Temple's bound by hand for the lowest S level of charges −2, −1, +8 with masses 4, 1, 36

Particles 1, 2 and 3 have charges −2, −1, +8 and masses 4, 1, 36, and move in continuous space. With ħ = 1,
H = p₁²/8 + p₂²/2 + p₃²/72 − 16/r₁ − 8/r₂ + 2/r₁₂,
where r₁ and r₂ are measured from particle 3 and p₃ = −p₁ − p₂.
The S sector has L = 0 and even parity. Its continuum starts at E∞ = −460.8, the 1s energy of the pair (1, 3), whose reduced mass is 3.6. Enclose its lowest level E₁ with a single exponential, relative to the binding energy B = E∞ − E₁.

Bounds are rounded outwards (lower ones down, upper ones up). Gaps and the final percentages come from the printed numbers.

Removing the recoil. Particle 3's kinetic energy and a share of particle 1's attraction form a hydrogenic problem, so p₃²/72 − 1.6/r₁ ≥ −36 × 1.6²/2. That leaves an atom with a fixed centre:
H ≥ H′ = p₁²/8 + p₂²/2 − 14.4/r₁ − 8/r₂ + 2/r₁₂ − 46.08

The next level. Removing the positive term 2/r₁₂ lowers the first levels to −492.8 (1s1s), −468.8 (1s2s) and −464.35… (1s3s). On 1s1s and 1s2s, r₁₂ has the matrix D ≈ [0.1899, −0.06935; −0.06935, 0.7506], and by Cauchy–Schwarz 1/r₁₂ is at least the operator that is D⁻¹ on them and 0 elsewhere (Bazley's projection). Adding 2D⁻¹ to their energies gives [−481.90, 1.01; 1.01, −466.04], with eigenvalues −481.96 and −465.98. 1s3s and the higher states stay put, so, rounding down, E₂ ≥ −466. With no level in between, (H − E₁)(H + 466) ≥ 0, which is Temple's E₁ ≥ ⟨H⟩ − σ²/(−466 − ⟨H⟩) for a state with ⟨H⟩ < −466 and variance σ².

An uncorrelated function. Take φ = exp(−57.6r₁ − 6r₂), with θᵢ the angle at particle i:
Hφ/φ = −479.3 − 11/(6r₂) + 2/r₁₂ − 9.6 cos θ₃.
Here ⟨1/r₂⟩ = 6, ⟨1/r₁₂⟩ ≈ 5.898 and ⟨cos θ₃⟩ = 0, so ⟨H⟩ ≈ −479.300 − 11.000 + 11.796 = −478.504, which rounds up to −478.50. Also ⟨1/r₁₂²⟩ ≈ 67.08, ⟨1/r₂²⟩ = 72, ⟨1/(r₂r₁₂)⟩ = 174528/2809, ⟨cos² θ₃⟩ = 1/3 and ⟨cos θ₃/r₁₂⟩ ≈ 0.4643. The covariances of 1/r₂, 1/r₁₂ and cos θ₃ are
[36.00, 26.74, 0; 26.74, 32.29, 0.4643; 0, 0.4643, 0.3333].
Weighted by the coefficients in Hφ/φ, the diagonal gives 121.0 + 129.2 + 30.7 and the cross terms −213.9, so σ² ≈ 67.0. Subtracting 67.0/12.5 gives −483.86 ≤ E₁ ≤ −478.50.

A correlated function. Take φ = exp(−57.6r₁ − 6r₂ − 0.05r₁₂):
Hφ/φ ≈ −479.3016 − 11/(6r₂) + 2.0625/r₁₂ − 0.72 cos θ₁ − 0.3 cos θ₂ − 9.6 cos θ₃.
Here ⟨1/r₂⟩ ≈ 6.0491, ⟨1/r₁₂⟩ ≈ 5.9467, ⟨cos θ₁⟩ ≈ 0.10237, ⟨cos θ₂⟩ ≈ 0.98279 and ⟨cos θ₃⟩ ≈ 8.5312e-4, so ⟨H⟩ ≈ −479.3016 − 11.0900 + 12.2651 − 0.0737 − 0.2948 − 0.0082 = −478.5032, which rounds up to −478.50. The covariances of 1/r₂, 1/r₁₂, cos θ₁, cos θ₂ and cos θ₃ are
[36.569, 27.127, 0.47095, −0.22776, −1.9771e-4; 27.127, 32.824, −0.022051, −0.21169, 0.47095; 0.47095, −0.022051, 0.33092, −0.0036751, −0.32333; −0.22776, −0.21169, −0.0036751, 0.0045239, −0.0039542; −1.9771e-4, 0.47095, −0.32333, −0.0039542, 0.33335].
Weighted by the coefficients in Hφ/φ, the diagonal gives 122.91 + 139.63 + 0.17 + 0.0004 + 30.72 and the cross terms −226.98, so σ² ≈ 66.5. Subtracting 66.5/12.5 gives −483.82 ≤ E₁ ≤ −478.50.

For scale, a separate calculation with 111 Hylleraas terms gives −478.5465 ≤ E₁ ≤ −478.5453, whose upper end gives B ≈ 17.7. These are several choices of exp(−αr₁ − βr₂ + γr₁₂), some tuned on a coarse grid:
choice | α, β, γ | E₁ ≤ | σ² | E₁ ≥ | gap/B
hydrogenic | 57.6, 7.7837…, 0 | −476.78 | 223.5 | −497.6 | 1.2
tuned for ⟨H⟩ at γ = 0 | 57.6, 6, 0 | −478.50 | 67.0 | −483.86 | 0.30
tuned for Temple at γ = 0 | 57.6, 6, 0 | −478.50 | 67.0 | −483.86 | 0.30
tuned for ⟨H⟩ | 57.6, 6, 0 | −478.50 | 67.0 | −483.86 | 0.30
tuned for Temple | 57.6, 6, −0.05 | −478.50 | 66.5 | −483.82 | 0.30
exact cusps | 57.6, 7.7837…, 1.6 | −477.90 | 410 | −512.4 | 1.9

One more term, ψ = (1 + t f) exp(−57.6r₁ − 6r₂ − 0.05r₁₂), with t chosen for the lower bound:
f | t | E₁ ≤ | σ² | E₁ ≥ | gap/B
r₁₂² | −0.49 | −478.44 | 59.6 | −483.24 | 0.27
r₁r₂ cos θ₃ | 1.4 | −478.52 | 52.0 | −482.68 | 0.24
r₂² | 5 | −476.91 | 57.0 | −482.14 | 0.30
The table leaves out f = r₁₂, (r₁ − r₂)², r₁r₂, r₁, r₂ and (r₁₂ − r₂), each of which removes under 3% of the lower bound's error. For f = r₂², in Lehmann's form, E₁ ≥ −466 + ‖(H + 466)ψ‖²/⟨ψ|H + 466|ψ⟩ ≈ −466 − (222.8 + 25.84t + 1.692t²)/(12.50 + 2.124t + 0.05274t²), which at t = 5 is at least −482.14.

Measured from −478.5453, that function's upper bound is 9.2% of B higher and its lower bound 20% lower, against 81% without repulsion. Bazley's small matrix itself gives E₁ ≥ −482.0, which is 20% lower, and so beats every Temple bound from these one- and two-term functions.